Closed-form bounds for [10]annulene in the Hubbard model

The molecule is C₁₀H₁₀, with the SMILES C1=CC=CC=CC=CC=C1. Its 10 carbons, numbered in that order, have one π orbital each, and the 10 bonds are 1–2–…–10 and 1–10. The Hamiltonian is H = −t Σ hᵢⱼ + U Σ nᵢ↑nᵢ↓, where hᵢⱼ = Σσ (c†ᵢσ cⱼσ + h.c.) hops along a bond. Here t = 1 and U = 1, so energies are in units of t.

We bracket E₀, the lowest energy of this finite lattice model with 10 π electrons, from the bond graph and its spectrum. Working figures are rounded, while bounds come from interval arithmetic.

Bounds are rounded outwards (lower ones down, upper ones up), and working figures to the nearest. Gaps and percentages come from the printed bounds, and a percentage after “at least” is rounded down.

The graph is bipartite, with the five atoms 1, 3, 5, 7 and 9 on one sublattice and five on the other, so by Lieb's theorem the ground state has spin 0. Its adjacency matrix A has no zero eigenvalues, and the eigenvalues are ±x, where y = x² solves y⁵ − 10y⁴ + 35y³ − 50y² + 25y − 4 = 0. So x = 2, 1.6180 (twice) and 0.6180 (twice). Dropping the repulsion gives E₀ ≥ −2Σx ≥ −12.945.

At half filling the repulsion equals 0.5Σ(nᵢ − 1)². Give each atom all of its repulsion and half of each hop. Its d neighbours act as one orbital with hopping √d/2, so that star's lowest energy is 0.25 − √(0.0625 + d). With 10 of degree 2, E₀ ≥ −10×1.1862 = −11.8620.

Langer and Mattis's bound splits H − 2.5 by spin, into two copies of Tσ + 0.25Σsᵢ(nᵢσ − ½), where Tσ is one spin's hopping and sᵢ = 2nᵢ,−σ − 1 = ±1 is conserved. With s the diagonal matrix of those signs, each is at least −½tr√(A² + 0.0625 − 0.25(As + sA)). Changing sign on one sublattice reverses only the last term, so by concavity it can be dropped:
E₀ ≥ 2.5 − tr√(A² + 0.0625) ≈ 2.5 − 2(2.0156 + 2×1.6372 + 2×0.6667) = −10.7468, and the certified bound is E₀ ≥ −10.747.

Counting closed walks avoids the eigenvalues. From tr A² = 20, Jensen's inequality gives E₀ ≥ 2.5 − 10√(2 + 0.0625) ≥ −11.862. The graph has 10 bonds, 10 two-bond paths and 10 three-bond paths, so tr A⁴ = 2×10 + 4×10 = 60 and tr A⁶ = 2×10 + 12×10 + 6×10 = 200. The Gauss rule with these moments of y = x² has nodes at the roots of y² − 4y + 2, 0.5858 and 3.4142, with weights 5.0000 and 5.0000. It can only overestimate √(y + 0.0625), whose fourth derivative is negative, so E₀ ≥ −10.849, which recovers 91% of the 1.115 that Jensen lost.

From above, the free determinant has double occupancy 1/4 on each atom, so E₀ ≤ 2.5 − 2Σx ≤ −10.444.

The free determinant Φ can also be mixed with Σ(nᵢ↑ − ½)(nᵢ↓ − ½)Φ. Φ's bond orders pᵢⱼ = (sign A)ᵢⱼ are 0.647 (1–2) up to symmetry. Before rounding, they have Σp⁴ = 1.800 over all pairs and Σp³ = 2.711 over bonds. By Wick's theorem the new state has norm² v = (10 + 2×1.800)/16 = 0.850, and lies (12.944 + 2×2.711)/(4v) = 5.402 above Φ. This two-state mixture has about −10.444 + 2.701 − √(2.701² + v), and gives E₀ ≤ −10.597.

With the two-state mixture, −10.747 ≤ E₀ ≤ −10.597, a gap of 1.4% of that state's binding energy from separate atoms. A Lanczos vector over 63,504 determinants reaches −10.614, so at least 11% of that gap is on the upper side. Redoing the closed-form constructions at other U gives:

U | E₀ ≥ | ≤ free determinant | ≤ two-state mixture | gap to the best of these
0.25 | −12.339 | −12.319 | −12.329 | 0.081%
0.5 | −11.772 | −11.694 | −11.733 | 0.33%
2 | −9.078 | −7.944 | −8.513 | 6.6%
3 | −7.793 | −5.444 | −6.609 | 18%
4 | −6.783 | −2.944 | −4.814 | 41%